The hyperfine ground state of a quantum dot with 98 nuclei

A spin 1/2, S₁, has H = Σ A S₁·I (model values, MHz) with 6 × ¹¹⁵In (I = 9/2, A = 60), 6 × ¹¹⁵In (I = 9/2, A = 50), 12 × ⁷⁵As (I = 3/2, A = 30), 24 × ¹¹⁵In (I = 9/2, A = 12) and 50 × ⁷⁵As (I = 3/2, A = 6). Bound the lowest energy E₀.

Bounds are rounded outwards (lower ones down, upper ones up), term by term in the sums for δ and for the coupled state. Errors come from the printed bounds.

E₀ is at least the sum of the minima of H's parts, and for spins a ≤ b a dot product lies between −a(b+1) and ab. Nucleus by nucleus, E₀ ≥ −6×60×(1/2)×(9/2 + 1) − 6×50×(1/2)×(9/2 + 1) − 12×30×(1/2)×(3/2 + 1) − 24×12×(1/2)×(9/2 + 1) − 50×6×(1/2)×(3/2 + 1) = −3432.

Call the groups' total spins S₂ to S₆. A star of bonds has no sign problem, so by Perron–Frobenius the ground state has each at its largest size, K = 6×9/2 = 27 for S₂, 6×9/2 = 27 for S₃, 12×3/2 = 18 for S₄, 24×9/2 = 108 for S₅ and 50×3/2 = 75 for S₆. Lieb–Mattis gives its total spin, S = |27 + 27 + 18 + 108 + 75 − 1/2| = 509/2. The collinear state gives E₀ ≤ −(1/2)×(60×27 + 50×27 + 30×18 + 12×108 + 6×75) = −2628, and group by group E₀ ≥ −60×(1/2)×(27 + 1) − 50×(1/2)×(27 + 1) − 30×(1/2)×(18 + 1) − 12×(1/2)×(108 + 1) − 6×(1/2)×(75 + 1) = −2707.

Slice the couplings into nested layers, each with one coupling to a sum of spins S(…):
  10 S₁·S₂ ≥ −10×(1/2)×(27 + 1) = −140
  20 S₁·S(2,3) ≥ −20×(1/2)×(54 + 1) = −550
  18 S₁·S(2,3,4) ≥ −18×(1/2)×(72 + 1) = −657
  6 S₁·S(2,3,4,5) ≥ −6×(1/2)×(180 + 1) = −543
  6 S₁·S(2…6) ≥ −6×(1/2)×(255 + 1) = −768
So E₀ ≥ −2658.

For spin 1/2 and A > 0 the ground state has every group up and the central spin down, mixed with single flip-flops. Its energy is −ΣAK/2 − δ, where the secular equation reads δ = Σ A²K/(2ΣAK + 2δ − A). Here 2ΣAK = 10512 and A²K = 60²×27 = 97200, 50²×27 = 67500, 30²×18 = 16200, 12²×108 = 15552, 6²×75 = 2700. The right side falls with δ, so upper and lower bounds alternate, starting from half the largest A:
  δ ≤ 30 gives δ ≥ 97200/10512 + 67500/10522 + 16200/10542 + 15552/10560 + 2700/10566 ≥ 9.24 + 6.41 + 1.53 + 1.47 + 0.25 = 18.9
  δ ≥ 18.9 gives δ ≤ 97200/10489.8 + 67500/10499.8 + 16200/10519.8 + 15552/10537.8 + 2700/10543.8 ≤ 9.27 + 6.43 + 1.54 + 1.48 + 0.26 = 18.98
So E₀ ≥ −(10512/4 + 18.98) = −2646.98, and E₀ ≤ −2646.9.

From above, couple spins of sizes a and b to c (a ⊗ b → c), step by step. In a coupled state Sᵢ acts as gᵢS(X) (projection theorem), with g = 1 at first. Joining X to Y adds the energy G times the product S(X)·S(Y), where G = Σ A gᵢgⱼ over the bonds between them:
  Align S(2,3,4) to 72: g = 1/4 for spin 18 and 3/8 for spin 27.
  Align S(5,6) to 183: g = 25/61 for spin 75 and 36/61 for spin 108.
  S₁ with S(2,3,4), 1/2 ⊗ 72 → 143/2: product (5183.75 − 0.75 − 5256)/2 = −36.5, G = 60×(3/8) + 50×(3/8) + 30×(1/4) = 48.75, energy −1779.375; g scales by (0.75 − 36.5)/5183.75 = −1/145 and 146/145.
  S(1,2,3,4) with S(5,6), 143/2 ⊗ 183 → 509/2: product (65024.75 − 5183.75 − 33672)/2 = 13084.5, G = 12×(−1/145)×(36/61) + 6×(−1/145)×(25/61) = −582/8845, energy < −860.95.
So E₀ ≤ −1779.375 − 860.95 < −2640.3, with S = 509/2.

Diagonalizing 6 states certifies −2646.967 ≤ E₀ ≤ −2646.966 MHz. Measured from the upper end, and relative to the 18.966 that it gains below the collinear state, the errors are 4139% for nuclei, 317% for groups, 58% for layers, 0.074% for δ's lower bound on E₀ and 35% for the coupled state. At total Sᶻ = 509/2, ⟨Sᶻ⟩ ≈ −0.496 for S₁, 26.998 for S₂, 26.999 for S₃, 18.000 for S₄, 108.000 for S₅ and 75.000 for S₆, which add up to it apart from rounding.